Ising model on the kagome bilayer, with J₁, J₁′, Y and h

The infinite kagome bilayer consists of the integer points (x, y, z) with z = 0 or 1, and x and y not both even, with metric R² = x² + xy + y² + z². Each site has a spin σ = ±1, and H = Σ J σᵢσⱼ + Σ Y σᵢσⱼσₖσₗ − Σ h σᵢ, counting each pair once, with couplings labelled by symmetry class. Y acts on every image of the square (1,0,0), (0,1,0), (1,0,1), (0,1,1) (1 per site).

class | R² | example | pairs per site
1 | 1 | (1,0,0) to (0,1,0), Δz = 0 | 2
1′ | 1 | (1,0,0) to (1,0,1), Δz = ±1 | 1/2

Bound the ground-state energy per site, E₀, for (J₁, J₁′, Y, h) = (4, 3, 1, 3), (3, 2, 1, 17) and (3, −1, −1, 3).

With spatial averages M = ⟨σ⟩, C = ⟨σᵢσⱼ⟩ and U = ⟨σᵢσⱼσₖσₗ⟩, the energy per site is E = 2J₁C₁ + (1/2)J₁′C₁′ + YU − hM. An inequality that holds in every state of a small cluster can be averaged over all the cluster's symmetry images. That makes it a linear constraint on these moments in any configuration, periodic or not. Below, a, b, c, … are the values on a cluster's sites, in order, and brackets give the classes of their pairs. Each step adds a constraint that the last optimum violates, and minimizes E again. The steps were picked from a wider search, with the final certificate known.

For (4, 3, 1, 3), E = −3M + 8C₁ + (3/2)C₁′ + U. Term by term, E ≥ −27/2 at the moments (M, C₁, C₁′, U) = (1, −1, −1, −1).
On the pair a (1,0,0), b (1,0,1) [in class 1′], L₁ = ⟨(1−a)(1−b)⟩ = 1 − 2M + C₁′ ≥ 0. It was −2 at the last optimum; now linear programming gives E ≥ −21/2 at (1, −1, 1, −1).
On (1,0,0), (0,1,0) [in class 1], L₂ = ⟨(1−a)(1−b)⟩ = 1 − 2M + C₁ ≥ 0. It was −2, but (0, −1, −1, −1) still reaches −21/2.
On the equilateral triangle a (1,0,0), b (0,1,0), c (1,1,0) [all pairs in class 1], ⟨(a+b+c)²⟩ = 3 + 6C₁ ≥ 1, as the sum is odd, so L₃ = 1 + 3C₁ ≥ 0. It was −2; now E ≥ −31/6 at (1/3, −1/3, −1/3, −1).
On the square a (1,0,0), b (0,1,0), c (1,0,1), d (0,1,1), add these lines, whose means follow the arrows:
  ab + cd → 2C₁
  abcd → U
Over 2⁴ states the least sum is −1, so L₄ = 1 + 2C₁ + U ≥ 0. It was −2/3; now E ≥ −9/2 at (1/3, −1/3, −1/3, −1/3).
The certificate is E + 9/2 = (3/2)L₁ + 2L₃ + L₄, in which no term is negative. From above, a search of periodic cells suggests σ = −1 only at (1,1,0), (0,1,1), with periods (2,0,0), (0,2,0) (6-site cell). Per cell 8 of 12 and 2 of 3 pairs are antiparallel, which matches the optimum, so E₀ = −9/2.
Relative to the ordering energy (a uniformly random configuration’s energy minus this one’s), 9/2, the gap went 200%, 133%, 133%, 15%, 0, and dropping one constraint reopens it to 22% (L₁), 89% (L₃) or 15% (L₄). For general couplings the multipliers are J₁′/2 on L₁, (h − J₁′)/2 on L₂, (4J₁ + J₁′ − 4Y − h)/6 on L₃ and Y on L₄. Varying h alone, the proof holds for 3 ≤ h ≤ 15.

For (3, 2, 1, 17), E = −17M + 6C₁ + C₁′ + U. With L₁ to L₄, E ≥ −11 at (1, 1, 1, −1).
On the sites of L₄, add:
  −(ab + cd) → −2C₁
  abcd → U
Over 2⁴ states the least sum is −1, so L₅ = 1 − 2C₁ + U ≥ 0. It was −2; now E ≥ −19/2 at (1/2, 0, 0, −1).
On a (1,0,0), b (0,1,0), c (1,1,0), d (1,0,1), e (0,1,1), add:
  −(a + b + d + e) − 2c → −6M
  2(ab + de) + ac + bc → 6C₁
  −(ad + be) → −2C₁′
  cd + ce − (ae + bd) → 0, in a further class 2, with R² = 2
  2abde → 2U
Over 2⁵ states the least sum is −4, so L₆ = 2 − 3M + 3C₁ − C₁′ + U ≥ 0. It was −1/2; now E ≥ −47/5 at (3/5, 1/5, 1/5, −3/5).
On a (1,0,0), b (0,1,0), c (1,1,0), d (1,0,1), e (0,1,1), f (1,1,1), add:
  abde + acdf + bcef → 3U
Over 2⁶ states the least sum is −1, so L₇ = 1 + 3U ≥ 0. It was −4/5; now E ≥ −28/3 at (2/3, 1/3, 1/3, −1/3).
The certificate is E + 28/3 = L₁ + (15/2)L₂ + (3/4)L₅ + (1/12)L₇. Take σ = −1 only where 2x + z ≡ 0 mod 4 (6-site cell). Per cell 4 of 12 and 1 of 3 pairs are antiparallel, which matches the optimum, so E₀ = −28/3.
Relative to the ordering energy, 28/3, the gap went 18%, 1.8%, 0.71%, 0, and dropping one constraint reopens it to 18% (L₁), 39% (L₂), 11% (L₅) or 0.71% (L₇). As C₁′ = 1/3 + L₁ − L₂ − (1/2)L₅ + (1/6)L₇, any configuration within ε of E₀ has 1/3 − (2/3)ε ≤ C₁′ ≤ 1/3 + 2ε.

For (3, −1, −1, 3), E = −3M + 6C₁ − (1/2)C₁′ − U. With L₁ to L₇, E ≥ −9/2 at (1/3, −1/3, 1, 1).
The certificate is E + 9/2 = (3/2)L₂ + (3/2)L₃ + (1/2)(1 − C₁′) + (1 − U). Take σ = −1 only where x ≡ 0 mod 2 (6-site cell). Per cell 8 of 12 and 0 of 3 pairs are antiparallel, which matches the optimum, so E₀ = −9/2.
Relative to the ordering energy, 9/2, dropping one constraint reopens the gap to 8.9% (L₂) or 56% (L₃). For general couplings the multipliers are h/2 on L₂, (4J₁ − h)/6 on L₃, −J₁′/2 on (1 − C₁′) and −Y on (1 − U). Varying h alone, the proof holds for 0 ≤ h ≤ 12. Above 12 the structure is beaten by σ = +1 everywhere, with moments (1, 1, 1, 1).

The searches whose results were kept took 0.6 s.